3-state Potts model on the pyrochlore lattice, with J₁, J₂, J₃, J₃′ and J₄

The infinite pyrochlore lattice has sites (0,0,0), (1,1,0), (1,0,1), (0,1,1), repeated with periods (2,2,0), (2,0,2) and (0,2,2), with metric R² = x² + y² + z². Each site has one of 3 colours s, and H = Σ J δ(sᵢ, sⱼ), counting each pair once, with couplings labelled by symmetry class.

class | R² | example | pairs per site
1 | 2 | (0,0,0) to (1,1,0) | 3
2 | 6 | (0,0,0) to (2,−1,1) | 6
3 | 8 | (0,0,0) to (−2,2,0), no site at its midpoint | 3
3′ | 8 | (0,0,0) to (2,2,0), a site at its midpoint | 3
4 | 10 | (0,0,0) to (−3,1,0) | 6

Bound the ground-state energy per site, E₀, for (J₁, J₂, J₃, J₃′, J₄) = (−6, 1, 2, 1, −1), (−4, −1, 1, 1, −1) and (−3, 1, 2, 1, 1).

With spatial averages P = ⟨δ(sᵢ, sⱼ)⟩, the energy per site is E = 3J₁P₁ + 6J₂P₂ + 3J₃P₃ + 3J₃′P₃′ + 6J₄P₄. An inequality that holds in every state of a small cluster can be averaged over all the cluster's symmetry images. That makes it a linear constraint on these moments in any configuration, periodic or not. Below, a, b, c, … are the values on a cluster's sites, in order, and brackets give the classes of their pairs. Each step adds a constraint that the last optimum violates, and minimizes E again. The steps were picked from a wider search, with the final certificate known.

For (−6, 1, 2, 1, −1), E = −18P₁ + 6P₂ + 6P₃ + 3P₃′ − 6P₄. Term by term, E ≥ −24 at the moments (P₁, P₂, P₃, P₃′, P₄) = (1, 0, 0, 0, 1).
On the triangle a (−1,−1,0), b (0,0,0), c (1,0,1) [ab, bc in class 1; ac in 2], weights 1, −1, 1 give ⟨Σ N²⟩ = 3 − 4P₁ + 2P₂ ≥ 1, or L₁ = 1 − 2P₁ + P₂ ≥ 0. Here N is the total weight of the sites of one colour, and 3 integers with a given sum have the least Σ N² when as equal as possible. It was −1 at the last optimum; now linear programming gives E ≥ −18 at (1, 1, 0, 0, 1).
On the right triangle a (3,−1,0), b (0,0,0), c (1,1,0) [bc in 1; ac in 3; ab in 4], weights 1, −1, 1 give ⟨Σ N²⟩ = 3 − 2P₁ + 2P₃ − 2P₄ ≥ 1, or L₂ = 1 − P₁ + P₃ − P₄ ≥ 0. It was −1; now E ≥ −12 at (1, 1, 0, 0, 0).
On (0,0,0), (1,1,0), (2,2,0) [ab, bc in 1; ac in 3′], weights 1, −1, 1 give ⟨Σ N²⟩ = 3 − 4P₁ + 2P₃′ ≥ 1, or L₃ = 1 − 2P₁ + P₃′ ≥ 0. It was −1, but (1/2, 0, 0, 0, 1/2) still reaches −12.
On the regular tetrahedron a (0,0,0), b (2,2,0), c (2,0,2), d (0,2,2) [bc, bd, cd in 3; ab, ac, ad in 3′], unit weights give ⟨Σ N²⟩ = 4 + 6P₃ + 6P₃′ ≥ 4+1+1, or L₄ = −1 + 3P₃ + 3P₃′ ≥ 0. It was −1, but (1/2, 0, 1/3, 0, 5/6) still reaches −12.
On (3,−1,0), (0,0,0), (1,0,1) [bc in 1; ac in 2; ab in 4], weights 1, −1, 1 give ⟨Σ N²⟩ = 3 − 2P₁ + 2P₂ − 2P₄ ≥ 1, or L₅ = 1 − P₁ + P₂ − P₄ ≥ 0. It was −1/3; now E ≥ −23/2 at (7/12, 1/6, 1/6, 1/6, 7/12).
The certificate is E + 23/2 = (9/2)L₁ + (9/2)L₂ + (3/2)L₃ + (1/2)L₄ + (3/2)L₅, in which no term is negative. From above, a search of periodic cells suggests colour 1 at (0,0,0), (1,1,0), (1,0,1), (0,1,1); colour 2 at (2,0,2), (3,1,2), (3,0,3), (2,1,3); otherwise colour 3, with periods (4,0,0), (0,4,0), (0,0,4) (16-site cell). Per cell 28 of 48, 16 of 96, 8 of 48, 8 of 48 and 56 of 96 pairs are alike, which matches the optimum, so E₀ = −23/2.
Relative to the ordering energy (a uniformly random configuration’s energy minus this one’s), −3 + 23/2 = 17/2, the gap went 147%, 76%, 5.9%, 5.9%, 5.9%, 0, and dropping one constraint reopens it to 41% (L₁), 41% (L₂), 5.9% (L₃), 5.9% (L₄) or 5.9% (L₅). For general couplings the multipliers are (12J₂ + 6J₃ + 18J₄ − 3J₁ − 6J₃′)/4 on L₁, (6J₃ − 3J₁ − 12J₂ − 6J₃′ − 6J₄)/4 on L₂, (6J₃′ − 3J₁ − 12J₂ − 6J₃ − 6J₄)/4 on L₃, (J₁ + 4J₂ + 2J₃ + 2J₃′ + 2J₄)/4 on L₄ and (3J₁ + 12J₂ − 6J₃ + 6J₃′ − 18J₄)/4 on L₅. Varying J₃′ alone, the proof holds for 0 ≤ J₃′ ≤ 4. Below 0 the structure is beaten by colour 1 everywhere, with moments (1, 1, 1, 1, 1).

For (−4, −1, 1, 1, −1), E = −12P₁ − 6P₂ + 3P₃ + 3P₃′ − 6P₄. With L₁ to L₅, E ≥ −18 at (1, 1, 1, 1, 1).
The certificate is E + 18 = 3L₂ + 3L₃ + 3(1 − P₁) + 6(1 − P₂) + 3(1 − P₄). Take colour 1 everywhere. Per cell 12 of 12, 24 of 24, 12 of 12, 12 of 12 and 24 of 24 pairs are alike, which matches the optimum, so E₀ = −18.
Relative to the ordering energy, −6 + 18 = 12, dropping one constraint reopens the gap to 25% (L₂) or 25% (L₃). For general couplings the multipliers are 3J₃ on L₂, 3J₃′ on L₃, −3J₁ − 3J₃ − 6J₃′ on (1 − P₁), −6J₂ on (1 − P₂) and −3J₃ − 6J₄ on (1 − P₄). Varying J₄ alone, the proof holds for J₄ ≤ −1/2.

For (−3, 1, 2, 1, 1), E = −9P₁ + 6P₂ + 6P₃ + 3P₃′ + 6P₄. With L₁ to L₅, E ≥ −7/2 at (1/2, 0, 0, 1/3, 0).
On the tetrahedron a (2,0,−2), b (2,−2,0), c (0,0,0), d (0,1,1) [cd in 1; ab, ac, bc in 3; ad, bd in a further class 5, with R² = 14], weights 1, 1, 1, −1 give ⟨Σ N²⟩ = 4 − 2P₁ + 6P₃ − 4P₅ ≥ 1+1, or 1 − P₁ + 3P₃ − 2P₅ ≥ 0. On the tetrahedron a (4,0,0), b (1,1,0), c (2,3,1), d (2,0,2) [bc, bd in 2; ad in 3; ab, cd in 4; ac in 5], unit weights give ⟨Σ N²⟩ = 4 + 4P₂ + 2P₃ + 4P₄ + 2P₅ ≥ 4+1+1, or −1 + 2P₂ + P₃ + 2P₄ + P₅ ≥ 0. Adding these two with weights 1 and 2 cancels P₅ and leaves L₆ = −1 − P₁ + 4P₂ + 5P₃ + 4P₄ ≥ 0. It was −3/2; now E ≥ −8/3 at (5/9, 1/9, 2/9, 1/9, 0).
On a (2,1,−1), b (0,0,0), c (1,1,0), d (2,2,0), e (2,−1,1), f (1,0,1), g (0,1,1), k (2,0,2) [ac, ad, bc, bf, bg, cd, cf, cg, ef, ek, fg, fk in 1; ab, af, be, ce, ck, df, dg, gk in 2; ae, dk in 3; ag, bd, bk, eg in 3′; ak, de in 4], weights 1, 1, −1, 1, 1, −1, 1, 1 give ⟨Σ N²⟩ = 8 − 8P₁ + 4P₃ + 8P₃′ + 4P₄ ≥ 4+1+1, or L₇ = 1 − 4P₁ + 2P₃ + 4P₃′ + 2P₄ ≥ 0. It was −1/3; now E ≥ −69/28 at (5/7, 3/7, 0, 13/28, 0).
On a (−1,−1,0), b (0,0,0), c (1,1,0), d (2,2,0), e (2,−1,1), f (1,0,1), g (0,1,1), k (−1,2,1), with [ab] for δ(a, b), add these lines, whose means follow the arrows:
  −3([bf] + [bg] + [cf] + [cg]) − 4([ab] + [cd] + [ef] + [gk]) → −28P₁
  [af] + [ag] + [be] + [bk] + [ce] + [ck] + [df] + [dg] → 8P₂
  2([ac] + [bd] + [eg] + [fk]) → 8P₃′
  5([ae] + [ak] + [de] + [dk]) → 20P₄
Over 3⁸ states the least sum is −12, so L₈ = 3 − 7P₁ + 2P₂ + 2P₃′ + 5P₄ ≥ 0. It was −3/14; now E ≥ −309/128 at (11/16, 3/8, 0, 53/128, 3/64).
On a (2,1,−1), b (1,2,−1), c (0,0,0), d (1,1,0), e (2,2,0), f (2,−1,1), g (1,0,1), k (0,1,1), l (2,0,2), add:
  [ae] + [ck] + [fl] − ([cg] + [fg] + [gk] + [gl]) − 2[dg] − 3([ad] + [bd] + [cd] + [de] + [dk]) → −18P₁
  2([bc] + [bk]) + [ac] + [ag] + [cf] + [eg] + [ek] + [kl] − ([df] + [dl]) → 8P₂
  [af] + [el] → 2P₃
  [ak] + [ce] + [cl] + [fk] − [bg] → 3P₃′
  [al] + [ef] → 2P₄
Over 3⁹ states the least sum is −8, so L₉ = 8 − 18P₁ + 8P₂ + 2P₃ + 3P₃′ + 2P₄ ≥ 0. It was −5/128; now E ≥ −1149/478 at (164/239, 361/956, 0, 99/239, 21/478).
On a (3,0,−1), b (3,−1,0), c (4,0,0), d (1,1,0), e (2,2,0), f (1,0,1), g (3,2,1), k (2,0,2), l (3,1,2), m (0,2,2), o (1,3,2), p (1,2,3), add:
  −8([de] + [df] + [eg] + [fk] + [gl] + [kl]) → −48P₁
  [dg] + [dk] + [ef] + [el] + [fl] + [gk] − 2([ad] + [ae] + [bf] + [bk] + [cg] + [cl] + [dm] + [eo] + [fm] + [go] + [kp] + [lp]) → −18P₂
  4([af] + [ag] + [bd] + [bl] + [ce] + [ck] + [dl] + [do] + [ek] + [em] + [fg] + [fp] + [gp] + [km] + [lo]) → 60P₃
  [ak] + [al] + [be] + [bg] + [cd] + [cf] + [dp] + [ep] + [fo] + [gm] + [ko] + [lm] → 12P₄
Over 3¹² states the least sum is −30, so L₁₀ = 5 − 8P₁ − 3P₂ + 10P₃ + 2P₄ ≥ 0. It was −1467/956; now E ≥ −46857/19700 at (12407/19700, 263/985, 1467/19700, 3141/9850, 933/19700).
The certificate is E + 46857/19700 = (8679/9850)L₆ + (9/20)L₇ + (399/1970)L₈ + (261/985)L₉ + (81/4925)L₁₀. Take colour 1 at (0,0,0), (1,1,0), (5,1,0), (1,0,1), (5,0,1), (0,1,1), (2,0,2), (0,1,5); colour 2 at (4,0,0), (0,2,2), (1,3,2), (3,0,3), (2,1,3), (1,2,3), (0,3,3), (1,1,4); otherwise colour 3, with periods (4,2,−2), (4,−2,2), (2,4,2) (24-site cell). Per cell 42 of 72, 36 of 144, 6 of 72, 18 of 72 and 24 of 144 pairs are alike, and the moments are (7/12, 1/4, 1/12, 1/4, 1/6), so −46857/19700 ≤ E₀ ≤ −3/2. The gap, (8679/9850)·(1/2) + (9/20)·(1/6) + (399/1970)·(3/4) + (261/985)·(3/4) + (81/4925)·(3/4) = 17307/19700, comes from L₆ = 1/2, L₇ = 1/6, L₈ = 3/4, L₉ = 3/4 and L₁₀ = 3/4. The search did not close it.
Relative to the ordering energy, 4 + 3/2 = 11/2, the gap went 36%, 21%, 18%, 17%, 16%, 16%, and dropping one constraint widens it to 36% (L₆), 17% (L₇) or 17% (L₈). Dropping another loses only 0.27% (L₉) or 0.46% (L₁₀) of that energy. The simpler choice of colour 1 at (0,0,0), (1,0,1), (1,3,2), (0,1,5); colour 2 at (1,1,0), (0,3,3), (0,0,4), (1,0,5); otherwise colour 3, with periods (2,0,2), (0,4,0), (−2,2,4) (12-site cell) has moments (7/12, 1/6, 1/6, 1/6, 1/4), so the certificate's nonzero terms are L₆ = 11/12, L₇ = 1/6, L₈ = 5/6, L₉ = 1/6 and L₁₀ = 2, and it lies (8679/9850)·(11/12) + (9/20)·(1/6) + (399/1970)·(5/6) + (261/985)·(1/6) + (81/4925)·2 = 5558/4925 above the lower bound.

The searches whose results were kept took 0.6 s.